A spin-3 Bose gas with collision energies 0, 4, 1, 7: bounds for all particle numbers

N bosons of spin f = 3 share one spatial mode, so each has 7 states. With n_F the number of pairs of total spin F = 0, 2, 4, 6,
H = 4 n₂ + n₄ + 7 n₆.
Bound the ground-state energy E_N for every N, and the energy per pair e = lim 2E_N/N².

Bounds are rounded outwards (lower ones down, upper ones up).

The energy per pair is linear in the fractions x_F of pairs with each F, and any condensate bounds it from above. In one Zeeman state the x_F are squared Clebsch–Gordan coefficients, and the energies are about 7 for |3⟩, 4.273 for |2⟩, 4.584 for |1⟩ and 4.026 for |0⟩. The lowest has x = (1/7, 4/21, 18/77, 100/231). Among all superpositions of two Zeeman states, the following have the two lowest interior minima. The state √p |2⟩ + √(1 − p) |−2⟩ has (47/11) p² + (47/11) (1 − p)² + (26/11) p(1 − p), which is 30/11 ≤ 2.728 at p = 1/2. The state √p |3⟩ + √(1 − p) |0⟩ has 7 p² + (310/77) (1 − p)² + (46/11) p(1 − p), which is 20167/5797 ≤ 3.479 at p = 149/527. A search over all 7 amplitudes finds nothing below the best of these, so e ≤ 2.728, with x ≈ (0.143, 0, 0.545, 0.312).

For k = 1, …, 6, the rank-k multipole's square, N + 2 Σ R_k(F) n_F with the 6j symbol R_k(F) = 7{3 3 F; 3 3 k}, isn't negative. So G_k = Σ R_k(F) x_F ≥ −1/(N − 1), which tends to 0. Minimizing over the x_F under such conditions bounds e from below. Start from e ≥ 0 at x₀ = 1, and each time impose the violated one that gains most.
1. G₁ = (−12 x₀ − 9 x₂ − 2 x₄ + 9 x₆)/12 is −1 there. Imposing G₁ ≥ 0 gives e ≥ 2.090, at x₄ = 9/11 and x₆ = 2/11. In its place, G₃ (which was −1.0) would give 0.857 and G₅ (which was −1.0) would give 0.795.
2. G₂ = (60 x₀ + 19 x₂ − 30 x₄ + 25 x₆)/60 is −1/3 there. Imposing G₂ ≥ 0 gives e ≥ 2.727, at x₀ = 1/7, x₄ = 6/11 and x₆ = 24/77.
All 6 now hold. As Σ x_F = 1,
4 x₂ + x₄ + 7 x₆ = 30/11 + (51/11) G₁ + (21/11) G₂ + (228/55) x₂,
so for every N, (30/11) N(N − 1) − (72/11) N ≤ 2E_N ≤ (30/11) N(N − 1).

The two sides meet: e = 30/11, against a mean of 30/7 over all pair states. So the condensate √(1/2) |2⟩ + √(1/2) |−2⟩ is a global minimum, and any other also has G₁ = G₂ = x₂ = 0. Unrounded, the best condensate has G₁ = 0, G₂ = 0, G₃ = 0, G₄ ≈ 0.42, G₅ = 0, G₆ ≈ 0.17.

At finite N, the bounds on E_N are:
N | ≥ (same certificate) | ≥ (linear program at this N) | ≤ (diagonalization) | ≤ (condensate)
8 | 50.1 | 50.1 | 57.5 | 76.4
9 | 68.7 | 68.7 | 79.1 | 98.2
12 | 140.7 | 140.7 | 151.4 | 180.0
16 | 274.9 | 274.9 | 288.9 | 327.3
24 | 674.1 | 674.1 | 694.9 | 752.8